A wire network of seven cells at flux 1/6 per square

· · 1 1 2 · · ·
1 1 1 3 4 4 4 4
1 · 5 · 6 · 7 ·

Equal digits mark the unit squares of one cell, and thin wires follow the cells' outlines. With f = 1/6 flux quanta per square, bound the lowest eigenvalue λ of (−i d/ds − a)², where a is the vector potential along a wire and junctions are Kirchhoff. In a superconductor, λ sets the Little–Parks shift of Tc.

Bounds are rounded outwards (lower ones down, upper ones up). Percentages come from the printed bounds.

From the picture's lower left corner, the junctions are at A(4, 3), B(4, 2), C(5, 2), D(2, 1), E(3, 1), F(4, 1), G(5, 1), H(6, 1), I(7, 1). A ring of length P whose flux is δ from an integer costs at least (2πδ/P)². Share out each wire's kinetic energy among rings:

cells enclosed | wires | P | flux | level | share | share×level ≥
2 | AB AC BC | 4 | 1/6 | π²/144 | 1/5 | 0.0137
3 | BE BF EF | 4 | 1/6 | π²/144 | 1/5 | 0.0137
4 | BC BF CI FG GH HI | 10 | 2/3 | π²/225 | 3/10 | 0.0131
5 | DE DE′ | 4 | 1/6 | π²/144 | 3/10 | 0.0205
6 | FG FG′ | 4 | 1/6 | π²/144 | 1/5 | 0.0137
7 | HI HI′ | 4 | 1/6 | π²/144 | 1/5 | 0.0137
1, 5 | AB AD BE DE′ | 16 | 7/6 | π²/2304 | 1/10 | 0.0004
1, 2, 3, 5 | AC AD BC BF DE′ EF | 18 | 3/2 | π²/324 | 1/2 | 0.0152
2, 3, 4, 6, 7 | AB AC BE CI EF FG′ GH HI′ | 18 | 4/3 | π²/729 | 1/5 | 0.0027
1, 2, 3, 4, 5, 6, 7 | AC AD CI DE′ EF FG′ GH HI′ | 28 | 5/2 | π²/784 | 1/10 | 0.0012

No wire's shares may exceed 1 in all, and each wire collects share×level from every ring through it. The phase θ is for later.

wire | cells beside it | ℓ | θ = 2πf∫x dy | share used | cost per probability
AB | 1, 2 | 1 | −4π/3 | 1/2 | 0.0137 + 0.0004 + 0.0027 = 0.0168
AC | 2 | 2 | −5π/3 | 1 | 0.0137 + 0.0152 + 0.0027 + 0.0012 = 0.0328
AD | 1 | 10 | −π/3 | 7/10 | 0.0004 + 0.0152 + 0.0012 = 0.0168
BC | 2, 4 | 1 | 0 | 1 | 0.0137 + 0.0131 + 0.0152 = 0.0420
BE | 1, 3 | 2 | −π | 1/2 | 0.0137 + 0.0004 + 0.0027 = 0.0168
BF | 3, 4 | 1 | −4π/3 | 1 | 0.0137 + 0.0131 + 0.0152 = 0.0420
CI | 4 | 5 | −8π/3 | 3/5 | 0.0131 + 0.0027 + 0.0012 = 0.0170
DE | 1, 5 | 1 | 0 | 3/10 | 0.0205
DE′ | 5 | 3 | π/3 | 1 | 0.0205 + 0.0004 + 0.0152 + 0.0012 = 0.0373
EF | 3 | 1 | 0 | 1 | 0.0137 + 0.0152 + 0.0027 + 0.0012 = 0.0328
FG | 4, 6 | 1 | 0 | 1/2 | 0.0131 + 0.0137 = 0.0268
FG′ | 6 | 3 | π/3 | 1/2 | 0.0137 + 0.0027 + 0.0012 = 0.0176
GH | 4 | 1 | 0 | 3/5 | 0.0131 + 0.0027 + 0.0012 = 0.0170
HI | 4, 7 | 1 | 0 | 1/2 | 0.0131 + 0.0137 = 0.0268
HI′ | 7 | 3 | π/3 | 1/2 | 0.0137 + 0.0027 + 0.0012 = 0.0176

The cheapest wire bounds the whole, so λ ≥ 0.0168, set by AB, AD and BE. From above, London's trial state has constant modulus. If its phase winds (1, 0, 0, 1, 0, 0, 0) times around the cells, its loop currents 2πj obey Kirchhoff's equations, with lengths as resistances and winding − flux as the source:

14j₁ − j₂ − 2j₃ − j₅ = 1 − 1
−j₁ + 4j₂ − j₄ = −1/6
−2j₁ + 4j₃ − j₄ = −1/6
−j₂ − j₃ + 10j₄ − j₆ − j₇ = 1 − 2/3
−j₁ + 4j₅ = −1/6
−j₄ + 4j₆ = −1/6
−j₄ + 4j₇ = −1/6

Thus j ≈ (−0.0122836, −0.0403639, −0.0434348, 0.0174949, −0.0447376, −0.0372929, −0.0372929), and Σj×(right side) ≈ 0.039685. Times 4π², over the total length 36, this gives λ ≤ 0.04352. The windings (2, 0, 0, 1, 0, 0, 0) give the next-lowest value, 0.1048.

Solving on each wire gives an exact count. The levels below k² number Σ⌊kℓ/π⌋ plus the negative pivots of the Hermitian matrix with diagonal Σ cot kℓ and off-diagonals −Σexp(iθ)/sin kℓ.

Here every kℓ is below π, so only the pivots count.

k | pivots, A to I | count
0.1912 | 7.30, 14.2, 4.44, 6.06, 6.17, 6.93, 5.99, 7.26, 0.012 | 0
0.1913 | 7.29, 14.2, 4.44, 6.05, 6.17, 6.91, 5.98, 7.25, −0.0026 | 1

The count gives 0.036557 ≤ λ ≤ 0.036596. The rings reach 46% of that upper bound, and London's exceeds it by 19%.

The three methods at this and other fields:

flux f | rings' bound, best shares | λ | London's bound | windings
1/16 | 0.0191 | 0.0330 to 0.0331 | 0.0362 | (0, 0, 0, 0, 0, 0, 0)
1/8 | 0.0168 | 0.0323 to 0.0324 | 0.0408 | (1, 0, 0, 1, 0, 0, 0)
1/6 | 0.0172 | 0.036557 to 0.036596 | 0.0436 | (1, 0, 0, 1, 0, 0, 0)
3/16 | 0.0278 | 0.0486 to 0.0487 | 0.0570 | (1, 0, 0, 1, 0, 0, 0)
1/4 | 0.0401 | 0.0598 to 0.0599 | 0.0980 | (2, 0, 0, 1, 0, 0, 0)
3/8 | 0.0265 | 0.0690 to 0.0691 | 0.208 | (3, 0, 0, 2, 0, 0, 0)
1/2 | 0.0461 | 0.0699 to 0.0700 | 0.343 | (3, 0, 1, 2, 0, 0, 1)